Is there a gap in a four-state chain with the moves 11 ↔ 20 and 13 ↔ 31?

Each site of an infinite chain has the states |0⟩, |1⟩, |2⟩, |3⟩, and H = Σhᵢ, where hᵢ acts on 2 consecutive sites as P₁ + P₂ + 2P₃, with orthogonal projectors on
P₁: 2|11⟩ − 3|20⟩
P₂: |13⟩ − 2|31⟩
P₃: |01⟩
Bound Δ, the infimum of the positive spectrum over all finite defects and domain walls between zero-energy states.

All bounds are rounded outwards (lower ones down, upper ones up). The percentage width comes from the printed bounds.

The moves conserve the counts N(1) + 2N(2) and N(3). Up to period 3, the repeating patterns on which no term acts are 0, 2, 3, 03, 12, 23, 003, 021, 023, 033, 122, 223 and 233.

Upper bounds. H maps a finite defect in such patterns only to other shapes and positions of it, and any positive level among these is at least Δ (z is the Bloch phase per step, tried at ±1). A search of thousands of defects for low levels gave these examples:
- …333 1 333… only hops, in steps of 1. On it 5H = 5 − 2z − 2z⁻¹. At z = 1 this is 1/5.
- …222 01 000…, …222 111 000… and …222 12 000… form a closed class, which stays in place. On it 13H = [[35,−6,0], [−6,8,−6], [0,−6,9]]. Here the lowest level is at most 0.1436, a root of 169x³ − 676x² + 595x − 72.
- …222 01333 000… belongs to a closed class of 40 shapes, which stays in place. Here the lowest level is at most 0.1136.
- …1212 0 333… reaches more than 1000 shapes. Keeping 3, 10, 40, 200, 1000 of them, always adding the narrowest neighbour (widths up to 3, 4, 6, 10, 18), and minimizing ⟨H²⟩/⟨H⟩, which ignores zero modes, gives Δ ≤ 0.529, 0.215, 0.130, 0.11214, 0.11173.

On 3 sites, h₁+h₂ splits the strings on which it acts into connected classes:
001 (and 4 more with this spectrum): 2
011 020: [[30,−6], [−6,9]]/13, characteristic polynomial 13x² − 39x + 18, eigenvalues (39 − 3√65)/26, (39 + 3√65)/26
013 031: [[11,−2], [−2,4]]/5, characteristic polynomial 5x² − 15x + 8, eigenvalues (15 − √65)/10, (15 + √65)/10
110 200 (and 5 more with this spectrum): [[4,−6], [−6,9]]/13, eigenvalues 0, 1
111 120 201: [[8,−6,−6], [−6,9,0], [−6,0,35]]/13, characteristic polynomial 169x³ − 676x² + 595x − 72, eigenvalues 0.144, 1.06, 2.79
113 131 203 311 320: [[33,−26,−30,0,0], [−26,65,0,−26,0], [−30,0,45,0,0], [0,−26,0,72,−30], [0,0,0,−30,45]]/65, characteristic polynomial x(4225x⁴ − 16900x³ + 23374x² − 12948x + 2313), eigenvalues 0, 0.342, 0.813, 1.19, 1.66
133 313 331: [[1,−2,0], [−2,5,−2], [0,−2,4]]/5, eigenvalues 0, 3/5, 7/5

Lower bounds. Let εₘ be the least nonzero level of m consecutive terms with open ends. Terms more than 1 apart commute, so their products are ≥ 0, and ‖h‖ ≤ 2. Squaring the block and adding its translates, as Knabe did, then gives Δ ≥ (mεₘ − 2)/(m − 1), which no length below makes positive. More flexibly, a semidefinite program makes Σᵢⱼhᵢhⱼ/(m − |i − j|) − γΣhᵢ/m + Y⊗1 − 1⊗Y ≥ 0 on the block, where Y acts on the excited states of m − 1 terms, within each class of strings that they connect. Over all translates Y cancels and only distant products are missing, so H² ≥ γH and Δ ≥ γ.
m | largest matrix | εₘ ≥ | in the class of | unknowns in Y | γ | seconds
2 | 5 | 0.1435 | 111 | 3 | fails (≈ −0.62) | 0.03
3 | 10 | 0.1243 | 1113 | 36 | 0.0829 | 0.3
4 | 22 | 0.1165 | 11133 | 276 | 0.1099 | 1
5 | 51 | 0.1135 | 111333 | 1831 | 0.11141 | 9

What mattered at m = 5. Each version of that inequality is limited by a worst block state (uncertified), whose products at distance 0, 1, … add up to about the best γ, in units of its energy. With Y = 0 it has 48, 38, 12, 2, <1% of its energy on successive terms, whereas Y forces equal shares.
version | % of its energy in the leading parts of h | products by distance | γ
Y = 0 | P₁: 54, P₃: 31, P₂: 15 | 1.313, −1.540, 0.062, 0.003, 0.0001 | none
no products beyond distance 1 | P₁: 57, P₃: 28, P₂: 15 | 1.2840, −1.2820 | 0.00198
full | P₁: 54, P₃: 27, P₂: 19 | 1.269, −1.205, 0.044, 0.003, 0.0002 | 0.11141

So 0.11141 ≤ Δ ≤ 0.11173, a width of 0.29% of the upper bound.